Bottom of the lowest band, from local energies, in a one-dimensional lattice with a centre of inversion

A particle in the infinite continuum has H = −∇² + V, where

V = 2.5 C₁ + C₂
C₁ = cos x
C₂ = cos 2x

Here x is the position times the lattice's wave number b, and energies are in units of ħ²b²/2m. Bound the least energy E₀, which is measured from V's mean.

Bounds are rounded outwards (lower ones down, upper ones up). Percentages come from the printed numbers.

Term by term V ≥ −(2.5×1 + 1×1) = −3.5, and subdividing the cell proves V ≥ v = −1.79. To improve on E₀ ≥ −1.79, write H = (∇ + ∇S)†·(∇ + ∇S) + ε, with S real and periodic. Here ε = V + ∇²S − |∇S|² is the local energy of exp(−S). The first term is nonnegative and annihilates exp(−S), so min ε ≤ E₀ ≤ max ε (Barta).

Build S from C₁ and C₂. Each symmetrized wave C below has −∇²C = tC, so its coefficient in ∇Cᵢ·∇Cⱼ is that in CᵢCⱼ times (tᵢ + tⱼ − t)/2.

wave | t | size at most
C₁ | 1 | 1
C₂ | 4 | 1
C₃ = cos 3x | 9 | 1
C₄ = cos 4x | 16 | 1

C₁² = 1/2 + (1/2) C₂, so |∇C₁|² = 1/2 − (1/2) C₂
C₁C₂ = (1/2) C₁ + (1/2) C₃, so ∇C₁·∇C₂ = C₁ − C₃
C₂² = 1/2 + (1/2) C₄, so |∇C₂|² = 2 − 2 C₄

For S = s₁C₁ + s₂C₂, ε has mean −0.5 s₁² − 2 s₂², and its terms include C₁ times 2.5 − s₁ − 2 s₁s₂ and C₂ times 1 − 4 s₂ + 0.5 s₁².

The coefficients 2.5 and 0.25 would make ∇²S cancel V. Tuned for a term-by-term estimate, S = 0.63 C₁ + 0.3 C₂ gives
ε = −0.37845 + 1.492 C₁ − 0.00155 C₂ + 0.378 C₃ + 0.18 C₄.
The waves add up to at most 2.052 in size, so E₀ ≥ −2.44, which is no better than v.

Tuned for the true minimum, S = 0.94 C₁ + 0.17 C₂ gives
ε = −0.4996 + 1.2404 C₁ + 0.7618 C₂ + 0.3196 C₃ + 0.0578 C₄.
At x = π, ε ≈ −1.240, and subdivision proves −1.241 ≤ ε ≤ 1.9 everywhere.

Since min ε is concave in S, it can be maximized numerically, and then proved by subdivision. The listed waves join S in order of their terms' sizes in the last ε above. The shortfall is measured from the upper end of −1.1790010 ≤ E₀ ≤ −1.1790009, which Ritz's method and a Schur complement give in 58 fully symmetric functions (the ground state is positive, so it has that symmetry).

waves in S | rounded coefficients of C₁, C₂ | E₀ ≥ | relative shortfall | time
C₁ and C₂ | 0.94, 0.17 | −1.235 | 4.7% | 7 ms
+ C₃, C₄ | 1.2, 0.27 | −1.192 | 1.1% | 23 ms
+ 4 more from the previous row's ε | 1.3, 0.34 | −1.1803 | 0.11% | 41 ms
+ 8 more from the previous row's ε | 1.3, 0.36 | −1.179014 | 0.0011% | 80 ms

The dual of the first row minimizes the energy over densities subject only to the uncertainty relation ⟨−∇²⟩ ≥ (1/4) ⟨C₁⟩²/⟨1/2 − (1/2) C₂⟩ and those for other mixtures of C₁ and C₂. These means are uncertified:

mean of | relaxed density | ground state
C₁ | −0.66 | −0.66
C₂ | 0.15 | 0.16
−∇² | 0.26 | 0.32

Second-order perturbation theory gives −2.5²×(1/2)/1 − 1²×(1/2)/4 ≈ −3.250, which is provably too low, by about 176% of |E₀|.